Lower bounds from smaller clusters, for charges (+2, +2, −1, −3) of masses (5, 5, 1, 1)

Four point charges move in continuous three-dimensional space, with H = Σ pᵢ²/2mᵢ + Σᵢ<ⱼ qᵢqⱼ/rᵢⱼ and ħ = 1. Particles 1 to 4 have charges +2, +2, −1, −3 and masses 5, 5, 1, 1. E is the bottom of the spectrum, at zero total momentum, with identical particles symmetric in space. Labels such as 13 name groups of particles. Bound E by splitting H.

Bounds are rounded outwards (lower ones down, upper ones up). Gaps, and percentages of them, come from the printed numbers.

If H is split into pieces, E is at least the sum of their ground energies. An attraction −g/r with kinetic energy νk²/2, where the momentum k is conjugate to the separation, has the ground energy −g²/(2ν). An isolated pair has ν = 1/mᵢ + 1/mⱼ:
attracting pairs | g | ν | energy alone
13, 23 | 2 | 1.2 | −5/3
14, 24 | 6 | 1.2 | −15

Drop the repulsions (12, 34) and divide each particle's kinetic energy equally among its attractions. Rounded down, the pairs get ν₁₃ = ν₁₄ = ν₂₃ = ν₂₄ = 0.6, so E ≥ −½[2 × 4/0.6 + 2 × 36/0.6] ≥ −66.667. Better, particle 1 gives all to 14; 2 gives all to 24; 3 gives 0.5 to 13 and 0.5 to 23; 4 gives 0.5 to 14 and 0.5 to 24. Then ν₁₃ = ν₂₃ = 0.5; ν₁₄ = ν₂₄ = 0.7, and E ≥ −½[2 × 4/0.5 + 2 × 36/0.7] ≥ −59.429.

At zero total momentum p₁ can be eliminated, and any combination Σcₙpₙ with cⱼ − cᵢ = 1 (and c₁ = 0) is conjugate to the separation of i and j. A semidefinite program picks
k₁₃ = 0.114p₂ + p₃ + 0.072p₄, ν₁₃ = 0.614
k₁₄ = 0.456p₂ + 0.286p₃ + p₄, ν₁₄ = 0.922
k₂₃ = −0.114p₂ + 0.886p₃ − 0.042p₄, ν₂₃ = 0.614
k₂₄ = −0.456p₂ − 0.17p₃ + 0.544p₄, ν₂₄ = 0.922
To three decimals, Σνk² is 0.399p₂² + 1.198p₃² + 1.199p₄² + 0.399p₂·p₃ + 0.399p₂·p₄ + 0.4p₃·p₄, and twice the kinetic energy is 0.4p₂² + 1.2p₃² + 1.2p₄² + 0.4p₂·p₃ + 0.4p₂·p₄ + 0.4p₃·p₄. Unrounded, the latter minus the former is positive semidefinite. So E ≥ −½[2 × 4/0.614 + 2 × 36/0.922] ≥ −45.561.

A triple can also keep part of a repulsion. Each takes a positive part of the kinetic form, which fixes its three ν (rounded here, with their shares of the isolated values; the rest of each is spent in triples that lack that pair). Its energy is at least inf (hφ)/φ for its Hamiltonian h and any φ > 0 (Barta). Here log φ is a polynomial of 255 terms in compactified distances, and Bernstein expansions verify the infimum. With optimized shares:
134 (and likewise 234): potential −2/r₁₃ − 0.96/r₁₄ + 1.5/r₃₄, with ν₁₃ = 0.7232 (60%), ν₁₄ = 0.1897 (16%), ν₃₄ = 0.4308 (22%). Its pair 13 alone would have −2.765, and the triple is above −2.7855.
124: potential −5.04/r₁₄ − 5.04/r₂₄ + 4/r₁₂, with ν₁₄ = 0.9958 (83%), ν₂₄ = 0.9958 (83%), ν₁₂ = 0.1894 (47%). Its pair 14 alone would have −12.75, and the triple is above −16.4735.
No attraction goes to 123. So E ≥ −2 × 2.7855 − 16.4735 ≥ −22.045.

From above, 200 correlated Gaussians give E ≤ −21.331, in ball arithmetic. Relative to that energy:
pieces | E ≥ | gap | seconds
pairs, equal shares | −66.667 | 213% | –
pairs, tuned shares | −59.429 | 179% | –
pairs, mixed momenta | −45.561 | 114% | 0.02
triples | −22.045 | 3.3% | 34
Thus −22.045 ≤ E ≤ −21.331, from the row for triples. Triples close 97% of the gap that pairs leave.

The rest is uncertified. The triples' own trial energies add up to −21.953, so up to about 13% of their gap comes from bounding them, and the rest from the splitting. With the repulsions dropped, the best triples would give about −43.9. In the Gaussian state the repulsion is 11.0 (12) and 2.95 (34), or 58% of the pairs' gap of 24.230. Each triple's mean in that state exceeds its bound. The last column is the loss, relative to |E|, of the best splitting without that triple and its copies.
triple | mean | excess, over all copies | loss without it
134 (×2) | −2.5135 | 0.5440 | 22%
124 | −16.3044 | 0.1691 | 79%

The relaxations' optimal ⟨1/r⟩, beside the Gaussian state's:
pairs | coupling | pairs' optimum | triples' optimum | Gaussians
12 | +4 | dropped | 2.6 | 2.75
13, 23 | −2 | 3.26 | 1.5 | 1.05
14, 24 | −6 | 6.51 | 4.3 | 4.37
34 | +3 | dropped | 1.0 | 0.982